Bazley's matrices for the lowest S state of two particles of masses 5/4 and 1 around a charge 20

In the continuum, with a fixed nucleus, in units of 1/20 bohr and 400 hartree,
H = 0.4p₁² + p₂²/2 − 1/r₁ − 1/r₂ + 1/(20r₁₂).
Bound E, the bottom of the spectrum with L = 0 and even parity.

Final and intermediate bounds are rounded outwards (lower ones down, upper ones up), with their coefficients rounded in the safe direction. Gaps come from the printed bounds.

1. No repulsion. The lowest S levels Eₖ are −9/8 (1s1s), −3/4 (1s2s), −49/72 (1s3s), −21/32 (1s4s) and −21/32 (2s1s), with the continuum at −5/8, so E ≥ −1.125. The radial functions, before normalizing, are
1s of particle 1: e^(−5r/4); 1s of particle 2: e^(−r); 2s of particle 2: (2 − r)e^(−r/2); 3s of particle 2: (27 − 18r + 2r²)e^(−r/3).

2. The matrix B of r₁₂. With x < y the two radii, r₁₂'s Legendre series contains (x²/(3y) + y)P₀. Call the radial integrals Dₖ. For example, particle 1's 1s cloud, spherically averaged, lies at a mean distance r + 0.64/r − (0.64/r + 0.4)e^(−5r/2) from a point at radius r.
B₁₁ = D₀ ≈ 1.97846
B₁₂ = D₀ ≈ −0.478088
B₂₂ = D₀ ≈ 6.14199
B₁₃ = D₀ ≈ −0.203058
B₂₃ = D₀ ≈ −1.81467
B₃₃ = D₀ ≈ 13.5659

3. Projecting the repulsion. On any span of these states, 1/(20r₁₂) ≥ B⁻¹/20 by Cauchy–Schwarz, while states outside it keep at least the next bare level. With 1s1s alone, B₁₁ ≤ 1.9785 gives E ≥ min(−9/8 + 1/(20·1.9785), −3/4) ≥ −1.09973.
For more states, let M = 20B + diag(1/(Eₖ − e)). By Sylvester's law of inertia, the projected operator has as many levels below e as there are Eₖ < e, less the number of M's negative pivots. Each M below comes from the rounded B, and its pivots have the same signs with the exact B.
With 1s2s added, at e = −1.09926, above one bare level, M ≈ [0.71916, −9.561760; −9.561760, 125.70300] has pivots 0.72, −1.43. So E ≥ −1.09926.
With 1s3s added, at e = −1.09914, above one bare level, M ≈ [0.89944, −9.561760, −4.061160; −9.561760, 125.70398, −36.29340; −4.061160, −36.29340, 273.7070] has pivots 0.90, 24.1, −7.15. So E ≥ −1.09914.
Likewise, at e = −0.74135, above two bare levels, M ≈ [36.96266, −9.561760, −4.061160; −9.561760, 7.23286, −36.29340; −4.061160, −36.29340, 287.7669] has pivots 37.0, 4.76, −5.70, so the second S level is at least −0.74135.

4. A trial state. Couple the orbitals e^(−5r) (s) and e^(−4r) (s), which have ⟨p²⟩ = 25 and 16, and ⟨1/r⟩ = 5 and 4.
The first has the potential 1/r − (1/r + 5)e^(−10r), which over the second's radial density 256r²e^(−8r) gives F⁰ ≈ 4 − 0.79012 − 0.43896 = 2.77092.
Multiplying the exponents by t gives ⟨H⟩ ≤ 18t² − 8.861454t, whose minimum at t ≈ 0.2462 proves E ≤ −1.09063.

Result: −1.09914 ≤ E ≤ −1.09063. Relative to the trial energy's rise above step 1, 0.03437, the gaps are 26.5% (one state), 25.1% (two states) and 24.8% (three states). A large basis gives −1.09081 (uncertified), 0.00833 above the lower bound and 0.00018 below the upper. Removing the outer particle within this sector takes between 186.2 and 189.7 hartrees.